16 s and d bosons between the U(5) and O(6) limits: the lowest L = 0 level

In the interacting boson model of a nucleus, 16 bosons occupy one s and five d states. With n_d the number of d bosons, d̃_m = (−1)^m d_(−m) and T_k = [d† × d̃] coupled to rank k,
H = 30 n_d − Q·Q + n_d², Q = d†s + s†d̃,
in units of the quadrupole strength. Bound E, the lowest energy with angular momentum L = 0.

After allowing for any numerical error, bounds are rounded outwards (lower ones down, upper ones up), and gaps come from the printed numbers. In the pair matrices, diagonal elements are rounded down, and the others away from zero.

Q is a generator of O(6), and Q·Q = σ(σ + 4) − τ(τ + 3) in the labels of O(6) and O(5). So at L = 0, H = f − σ(σ + 4), with f = 30 n_d + n_d² + τ(τ + 3), and E is at least the sum of the parts' minima. This L allows τ = 0, 3, 6, 9, 12, … with n_d = τ, τ + 2, …, and f is least at n_d = 0, τ = 0. With σ ≤ 16, E ≥ 0 − 320 ≥ −320.00. The two parts both conserve τ, and together are tridiagonal in n_d, since σ(σ + 4) = 16·20 − P†P with P = d̃·d̃ − s². At τ = 0 the diagonal is (−80, −64, −24, 40, 128, 240, 376, 536, 720) and the off-diagonal −(√2400, √5096, √7128, √7920, √7280, √5400, √2856, √608), with no eigenvalue below −154.59. Next, τ = 3 has none below −98.52, τ = 6 none below 9.23 and τ = 9 none below 166.32, nor do the remaining τ. So E ≥ −154.59, which is sharp up to rounding, as these matrices are all of H.

H is also a sum over 120 pairs, once one-body terms are shared among 15 partners. On the pair states (s², d²) of spin 0, (sd, d²) of spin 2 and d² of spin 4, the pair Hamiltonian, rounded so that its lowest eigenvalues can only fall, is [−0.6667, −4.4722; −4.4722, 6], [−0.3334, 0; 0, 6] and 6, with lowest eigenvalues ≥ −2.9112, −0.3334 and 6. So E ≥ 120·(−2.9112) ≥ −349.35. Fixing ⟨L·L⟩ = 0 gives −215.47. That optimum is no state, since its unrounded moments give ⟨|d†s − s†d̃|²⟩ ≈ −165 and ⟨T₃·T₃⟩ ≈ −14.

Squares of one-body operators can't be negative, so they can be subtracted from H first, as can any multiple of L·L, which vanishes in this sector. The best choice, rounded, is O₁†·O₁ + 5.7437 T₃·T₃ + 0.57437 L·L, with O₁ = −0.2058 d†s + 0.3581 s†d̃. The pair matrices become [−0.695, −4.1426; −4.1426, 27.426], [−1.2925, 0; 0, −1.2925] and −1.2925, with lowest eigenvalues ≥ −1.2926, −1.2925 and −1.2925. So E ≥ 120·(−1.2926) ≥ −155.12. Unrounded, the bound is −155.10. Reoptimized, it falls to −162.66 without the squares of rank 2 and −167.52 without T₃·T₃, while any other one kind can be left out to these digits.

The lowest L = 0 states of the three symmetry limits, and diagonalization (915 states), give upper bounds. The relaxations' moments are uncertified.
source | bound on E | ⟨n_d⟩ | ⟨n_d²⟩ | ⟨Q·Q⟩
U(5) vibrator | ≤ −79.99 | 0 | 0 | 80.00
O(6) γ-soft rotor | ≤ −53.97 | 7.06 | 54.26 | 320.00
SU(3) rotor | ≤ 150.31 | 10.32 | 110.34 | 269.72
diagonalization | ≤ −154.58 | 2.57 | 9.76 | 241.43
with squares (30 ms) | ≥ −155.10 | 2.50 | 10.48 | 240.64
pairs and L·L (30 ms) | ≥ −215.47 | 2.02 | 32.38 | 308.56
So −154.59 ≤ E ≤ −154.58, with the lower bound from the tridiagonal matrices. Relative to the quadrupole energy 241.43, the gaps are 69% for the separate Casimirs, 25% for pairs with ⟨L·L⟩ fixed and 0.22% with squares.

Two lower bounds and the upper bound, for even L up to 8:
L | tridiagonal | with squares | E ≤
0 | −154.59 | −155.10 | −154.58
2 | −141.88 | −151.65 | −141.87
4 | −123.13 | −143.61 | −123.12
6 | −98.52 | −130.70 | −98.51
8 | −68.19 | −107.50 | −68.18
E(2) − E(0) lies between 12.70 and 12.72, and the ratio [E(4) − E(0)]/[E(2) − E(0)] between 2.47 and 2.48, which excludes a harmonic vibrator's 2 and a rigid rotor's 10/3.